A biaxial molecular magnet of spin 10 in a field along its hard axis: bounds from sums of squares

A giant spin has the anisotropy D S_z² + E′(S_x² − S_y²), with D = 1 and E′ = −0.2, so that x is its easy axis and z its hard one. The Zeeman field is (0, 0, 2). On the 21 states of S = 10, with [S_x, S_y] = iS_z,
H = −0.2 S_x² + 0.2 S_y² + S_z² − 2 S_z.
Bound the lowest eigenvalue E.

Bounds are rounded outwards (lower ones down, upper ones up). Gaps and percentages come from the printed numbers, unless stated otherwise.

A coherent state along the unit vector n has ⟨S_x²⟩ = 95 n_x² + 5, so ⟨H⟩ = −19 n_x² + 19 n_y² + 95 n_z² − 20 n_z + 5. At n = (√0.9919, 0, 0.09), E ≤ −14.87. At the unrounded minimum the curvatures of ⟨H⟩/S are 7.600 and 22.62, so harmonic fluctuations would lower its −14.877 by (√22.62 − √7.600)²/4, to −15.876 (uncertified). With m the projection on the unrounded best n, the states m = 9 and 8 lie 15.1 and 28.7 above m = 10, and |⟨10|H|8⟩| ≈ 5.45. Mixing m ≥ 8 gives E ≤ −15.879, m ≥ 6 gives E ≤ −15.978 and m ≥ 2 gives E ≤ −15.989.

Berezin–Lieb. H is an integral over coherent-state projectors, which resolve the identity, of a function found by S_x → 11 n_x and S_x² → 11·11.5 n_x² − 5.5. So E is at least that function's minimum on the sphere. The function is −25.3 n_x² + 25.3 n_y² + 126.5 n_z² − 22 n_z − 5.5. Adding 25.3 (n² − 1) and completing squares, E ≥ −5.5 − 25.3 − 11²/151.8 ≥ −31.60.

Real squares. Adding 0.2 times the Casimir S_x² + S_y² + S_z² = 110 gives H + 22 = 0.4 S_y² + 1.2 S_z² − 2 S_z. Completing each square, E ≥ −22 − 1²/1.2 ≥ −22.84. Equality would need the sharp values S_y = 0 and S_z ≈ 0.833, against ΔS_x ΔS_y ≥ |⟨S_z⟩|/2 ≈ 0.4165. Complex squares A†A, with A linear in the spin, could also use the commutators, but here the best of them give only −22.84.

Diagonalization gives E ≤ −15.98970, which is about 1.11 below the best coherent state's −14.877. Gaps are shares of that 1.11. The harmonic estimate is too high by 10%. The best sums of squares of polynomials of degree d in the spin give these bounds, beside the (uncertified) moments of their dual solutions. Each row has its own certificate, which isn't printed.
d | operators | E ≥ | gap | ⟨S_x²⟩ | ⟨S_y²⟩ | ⟨S_z²⟩ | ⟨S_z⟩ | time
1 | 4 | −22.83270 | 616% | 109.31 | 0.002 | 0.69 | 0.83 | 20 ms
2 | 9 | −16.10930 | 11% | 97.50 | 9.25 | 3.25 | 0.85 | 60 ms
3 | 16 | −15.99209 | 0.22% | 97.66 | 8.86 | 3.48 | 0.86 | 0.2 s
4 | 25 | −15.98996 | 0.023% | 97.67 | 8.84 | 3.49 | 0.86 | 0.5 s
exact | – | −15.98971 | – | 97.67 | 8.84 | 3.49 | 0.86 | –

For other spins, with the linear terms multiplied by S/10, the energy, that scale and each method's gap are below. The row S = 10 uses the figures above, and the others unrounded ones.
S | E ≤ | scale | Berezin–Lieb | real squares | d = 1 | d = 2
5/2 | −0.29 | 0.479 | 898% | 315% | 315% | 11%
5 | −2.82 | 0.595 | 1372% | 568% | 568% | 23%
10 | −15.98 | 1.11 | 1406% | 617% | 616% | 11%
20 | −73.58 | 2.16 | 1409% | 636% | 636% | 5.2%
40 | −313.77 | 4.27 | 1410% | 645% | 645% | 2.5%